A two-dimensional donor in a disc with a magnetic field: Temple and Lehmann bounds

In effective atomic units, H = ½(−i∇ + A)² − 1/r acts in the 2D continuum region r < 0.5, with ψ = 0 at r = 0.5. The vector potential A_φ = 4r describes a uniform field B = 8. States go as e^(imφ). Enclose E, the second level with m = 0. Levels are counted within that sector.

Bounds, including intermediate ones, are rounded outwards (lower ones down, upper ones up). Gaps and percentages come from the printed numbers.

If E < ρ ≤ E₃, the third level, then (H − E)(H − ρ) ≥ 0. That gives Temple's E ≥ ⟨H⟩ − variance/(ρ − ⟨H⟩) whenever ⟨H⟩ < ρ. Here ½(m/r + A_φ)² = 8r². The term 8r² is at least 0. Removing the wall at r = 0.5 lowers every level, to the Coulomb level n = 5/2, so E₃ ≥ −1²/(2·2.5²) = −0.08000. A share 0.12 of the kinetic energy holds −1/r above its level n = 1/2, −2/0.12. The other 0.88 sees the empty cavity, whose third level exceeds 149.7, so E₃ ≥ 0.88·149.7 − 2/0.12 ≥ 115.0. Take ρ = 115.

Put r = ½x and write the radial function as f(x). On 0 < x < 1,
  Hf = [−2x f″ − 2f′ − (2 − 2x³)f]/x.
The measure is x dx, and f needs f(1) = 0. In two dimensions ⟨H²⟩ diverges without the cusp f′(0) = −f(0), so that is imposed too. The first three basis functions are
  f₁ = 1 − x,  Hf₁ = 2 + 2x² − 2x³
  f₂ = x² − x³,  Hf₂ = −8 + 16x + 2x² + 2x⁴ − 2x⁵
  f₃ = x³ − x⁴,  Hf₃ = −18x + 30x² + 2x³ + 2x⁵ − 2x⁶
i, j | ⟨fᵢ, fⱼ⟩ | ⟨fᵢ, Hfⱼ⟩ | ⟨Hfᵢ, Hfⱼ⟩
1, 1 | 1/12 | 11/30 | 509/210
1, 2 | 1/60 | 47/420 | 521/126
2, 2 | 1/168 | 47/252 | 57628/3465
1, 3 | 1/105 | 47/630 | 14482/3465
2, 3 | 1/252 | 61/396 | 269482/15015
3, 3 | 1/360 | 478/3465 | 632209/30030

The 2×2 secular equation 231ε² − 14812ε + 59126 = 0 has roots 4.2771 and 59.845 (rounded up), so E ≤ 59.845. Lehmann's vector, which maximizes the Temple bound, is near
  f = f₁ − 5f₂ = 1 − x − 5x² + 5x³,
  Hf = 42 − 80x − 8x² − 2x³ − 10x⁴ + 10x⁵,
with ⟨H⟩ = 9854/165 ≈ 59.7 and variance 2189. Subtracting 2189/55.3 ≈ 39.6 gives E ≥ 20.1.
The 3×3 secular equation ε³ − 229.4545ε² + 10065.01ε − 38923.63 ≈ 0 has roots 4.2764, 52.805 and 172.38 (rounded up), so E ≤ 52.805. Lehmann's vector is near
  f = 4f₁ − 35f₂ + 25f₃ = 4 − 4x − 35x² + 60x³ − 25x⁴,
  Hf = 288 − 1010x + 688x² + 42x³ − 70x⁴ + 120x⁵ − 50x⁶,
with ⟨H⟩ = 479207/9075 ≈ 52.805 and variance 22.02. Subtracting 22.02/62.20 ≈ 0.354 gives E ≥ 52.451.

More polynomials close the gap, which is given relative to Δ = E₃ − E ≈ 88.0:
functions | Ritz upper | Temple with Ritz's vector | Lehmann lower | gap/Δ | seconds
2 | 60 | 20 | 20 | 0.45 | 0.003
3 | 52.81 | 52.45 | 52.45 | 0.0041 | 0.004
4 | 52.75 | 52.19 | 52.50 | 0.0028 | 0.03
5 | 52.71126 | 52.71008 | 52.71028 | 1.1e-5 | 0.006
7 | 52.71116905 | 52.71116770 | 52.71116826 | 9.0e-9 | 0.009

The lower bound that each floor gives, with three functions (the last is min Hψ/ψ for a polynomial with two nodes):
floor | ρ | Lehmann
free atom | −0.08 | no bound
shared kinetic energy | 115 | 52.458
local energy | 140.7 | 52.559
At ρ = 115, raising the lower bound from 52.45 to 52.71116826 closes 73% of the 3-function gap.

Local-energy bounds on the same level as the outer wall moves:
outer wall's r | lower | upper
0.35 | 112.066 | 112.067
0.45 | 65.910 | 65.911
0.5 | 52.711 | 52.712
0.65 | 30.306 | 30.307